The Neumann gap of a polyomino of 16 squares

· · · A · ·
· · B C · ·
· D E F · ·
G H I J K L
M N · · O P

With ∂ψ/∂n = 0 on the boundary of these 16 unit squares, the continuum −∇² has λ₁ = 0. Bound λ₂. Where is its eigenfunction steepest?

Bounds are rounded outwards (lower ones down, upper ones up). Widths come from the printed bounds.

Let m be the mean of ψ on a square. Over adjacent pairs, Σ(m − m′)² ≤ ∫|∇ψ|², and the variance within the squares is at most ∫|∇ψ|²/π². Adding the variances between and within them gives 1/λ₂ ≤ 1/a + 1/π², where a is the gap of the squares' graph Laplacian.

Dropping CF, DH, FJ, MN and OP leaves a tree. Join every pair of squares by its path. By Cauchy–Schwarz, 16/a is at most the largest total length of the paths through one link.

link | smaller side | sizes | each side's summed distances to it | total length
EI | ABCDEF | 6, 10 | 8, 21 | 6×10 + 10×8 + 6×21 = 266
IJ | JKLOP | 5, 11 | 8, 22 | 5×11 + 11×8 + 5×22 = 253
JK | KLOP | 4, 12 | 4, 33 | 4×12 + 12×4 + 4×33 = 228
HI | GHMN | 4, 12 | 4, 27 | 4×12 + 12×4 + 4×27 = 204
BE | ABC | 3, 13 | 3, 33 | 3×13 + 13×3 + 3×33 = 177
BC | AC | 2, 14 | 1, 46 | 2×14 + 14×1 + 2×46 = 134
KL | LP | 2, 14 | 1, 46 | 2×14 + 14×1 + 2×46 = 134
GH | GM | 2, 14 | 1, 40 | 2×14 + 14×1 + 2×40 = 122
AC | A | 1, 15 | 0, 60 | 15 + 60 = 75
LP | P | 1, 15 | 0, 60 | 15 + 60 = 75
GM | M | 1, 15 | 0, 54 | 15 + 54 = 69
KO | O | 1, 15 | 0, 48 | 15 + 48 = 63
HN | N | 1, 15 | 0, 42 | 15 + 42 = 57
DE | D | 1, 15 | 0, 38 | 15 + 38 = 53
EF | F | 1, 15 | 0, 38 | 15 + 38 = 53

So a ≥ 8/133 and λ₂ ≥ 0.0597. The full Laplacian has the diagonal (1, 2, 3, 2, 4, 3, 2, 4, 3, 3, 3, 2, 2, 2, 2, 2). With 0.154 taken off it, the pivots are 0.846, 1.85, 1.12, 1.85, 2.50, 1.08, 1.85, 2.55, 1.36, −0.282, 6.39, 1.69, 1.39, 1.64, 1.37, 0.0043. Only J's is negative, so a > 0.154 and λ₂ ≥ 0.151. From above, try a bilinear ψ with these corner values:

  ·   ·   ·  −5  −5   ·   ·
  ·   ·  −4  −4  −4   ·   ·
  ·  −8  −6  −3  −2   ·   ·
−13 −11  −7  −1   6  18  21
−14 −13  −9   0  13  19  21
−14 −13 −13   ·  19  20  21

Summed from A to P, ∫|∇ψ|² = (6 + 24 + 16 + 82 + 132 + 282 + 28 + 120 + 348 + 732 + 618 + 40 + 6 + 64 + 172 + 16)/6 = 1343/3, ∫ψ² = (732 + 660 + 388 + 2344 + 714 + 132 + 5866 + 3660 + 822 + 1086 + 7356 + 14062 + 6564 + 5212 + 11422 + 14770)/36 = 37895/18 and ∫ψ = −1/2. Without its mean, ψ gives λ₂ ≤ 0.213. On triangles of diameter h, Crouzeix–Raviart elements with Liu's correction, and conforming linear ones, give these lower and upper bounds:

h | edges | lower | upper | width/upper | time
1 | 108 | 0.168 | 0.217 | 23% | 7 ms
1/2 | 408 | 0.181 | 0.201 | 10% | 10 ms
1/4 | 1584 | 0.1873 | 0.1948 | 3.9% | 30 ms
1/8 | 6240 | 0.1895 | 0.1925 | 1.6% | 0.3 s (also bounding λ₃ to λ₆)

As the last mesh also gives λ₃ ≥ 0.348, the level is simple. An accurate trial state spends these percentages of its kinetic energy in each square, uncertified:

 ·  ·  · <1  ·  ·
 ·  ·  1  1  ·  ·
 ·  3  4  9  ·  ·
 1  6 13 28 23  2
<1  2  ·  ·  6  1

I, J and K take 64% of it, on 19% of the area.